One- and two-photon Jaynes–Cummings model with a Stark term: lowest level of a sector

A doublet (σz = ±1, σ₊ = σ₋† = |↑⟩⟨↓|) couples to an untruncated oscillator a. In units of a's quantum,
H = a†a + 2.5σz + 0.5σz a†a + 0.2(a²σ₊ + a†²σ₋) + 1.5(aσ₊ + a†σ₋).
Enclose the lowest energy E among the states that H connects to |1,↓⟩ (one quantum).

Bounds are rounded outwards (lower ones down, upper ones up). Gaps, misses and percentage errors come from the printed numbers.

a²σ₊ annihilates |1,↓⟩, and aσ₊ and a†²σ₋ alternately generate |1,↓⟩, |0,↑⟩, |2,↓⟩, |1,↑⟩, |3,↓⟩, …. In this chain d(n) = ⟨n|H|n⟩ and β(n) = ⟨n−1|H|n⟩², counting sites from 0.
|j+1,↓⟩: d(2j) = (j+1) − 2.5 − 0.5(j+1) = 0.5j − 2, β(2j) = 0.04j(j+1).
|j,↑⟩: d(2j+1) = j + 2.5 + 0.5j = 1.5j + 2.5, β(2j+1) = 2.25(j+1).
Thus d = −2, 2.5, −1.5, 4, −1, 5.5, −0.5, 7, … and β = 0, 2.25, 0.08, 4.5, 0.24, 6.75, 0.48, 9, ….

For any weight q > 0, a link can lower the energy by at most qψ(n)² + (β/q)ψ(n−1)², by a completed square. So H ≥ diag R, with R(n) = d(n) − q(n) − β(n+1)/q(n+1) and q(0) = 0. The weights q(2j) = 0.2(j+1) and q(2j+1) = 1.25(j+1) give, for n ≥ 1,
R(2j) = 0.5j − 2 − 0.2(j+1) − 1.8 = 0.3j − 4,
R(2j+1) = 1.5j + 2.5 − 1.25(j+1) − 0.2(j+1) = 0.05j + 1.05.
So R = −3.8, 1.05, −3.7, 1.1, −3.4, … and E ≥ R(0) = −3.8.

Now keep sites 0 to 8 exact. For the tail, q(2j) = 0.16(j+1) and q(2j+1) = 1.2(j+1) give, for n ≥ 1,
R(2j) = 0.5j − 2 − 0.16(j+1) − 1.875 = 0.34j − 4.035,
R(2j+1) = 1.5j + 2.5 − 1.2(j+1) − 0.25(j+1) = 0.05j + 1.05.
Beyond site 8, R(n) ≥ R(10) = −2.335 ≥ x = −2.485, so there the pivots of H − x, eliminated inwards by p(n) = d(n) − x − β(n+1)/p(n+1), are at least q(n). From q(9) = 6, rounding down:
p(8): 2.485 − 11.25/6 → 0.61
p(7): 9.485 − 0.8/0.61 → 8.173
p(6): 1.985 − 9/8.173 → 0.883
p(5): 7.985 − 0.48/0.883 → 7.441
p(4): 1.485 − 6.75/7.441 → 0.577
p(3): 6.485 − 0.24/0.577 → 6.069
p(2): 0.985 − 4.5/6.069 → 0.243
p(1): 4.985 − 0.08/0.243 → 4.655
p(0): 0.485 − 2.25/4.655 → 0.001
All are positive, so E ≥ −2.485. The state ψ = (50, −16, 19, −7, 6, −2, 1) has Σψ² = 3207 and Σdψ² = −5000 + 640 − 541.5 + 196 − 36 + 22 − 0.5 = −4720, and the links subtract 2(800√2.25 + 304√0.08 + 133√4.5 + 42√0.24 + 12√6.75 + 2√0.48) ≥ 3242.5, so ⟨H⟩ ≤ (−4720 − 3242.5)/3207 ≤ −2.482.

The coupling lowers the level by S = d(0) − E ≈ 0.484. Each row is a separate certificate, whose pivots keep more digits than the worked ones.
last site kept | lower (pivots) | upper (chain cut there) | gap/S | time
1 | −3.70 (tail) | −2.45 | 2.6 | 3 ms
2 | −3.40 | −2.46 | 1.9 | 3 ms
4 | −3.02 (tail) | −2.48 | 1.1 | 3 ms
7 | −2.68 (tail) | −2.48 | 0.41 | 4 ms
9 | −2.4835194 | −2.4835157 | 7.6e-6 | 3 ms
12 | −2.483517470 | −2.483517412 | 1.2e-7 | 3 ms
(tail): set by the least R further out.

The bound −3.8 misses by 272% of S, of which 37% is ⟨R⟩ − R(0) and 63% the dropped squares. Uncertified, ⟨a†a⟩ ≈ 1.05 and ⟨σz⟩ ≈ −0.808.

Second-order perturbation theory about site 0 gives −2 − 2.25/4.5 ≈ −2.500, which is too low by 3.4% of S. Fourth order adds (2.25/4.5²)(2.25/4.5 − 0.08/0.5) ≈ 0.038, and the sum, −2.462, is too high by 4.4% of S.

With the couplings scaled by λ, new round weights, and the miss and S taken from each row's upper bound:
λ | bound from the least R | E | its miss/S
0.25 | −2.1125 | [−2.0312, −2.0311] | 262%
0.5 | −2.450 | [−2.123, −2.122] | 269%
1.5 | −6.35 | [−3.46, −3.45] | 200%
2 | −11.14 | [−5.73, −5.72] | 146%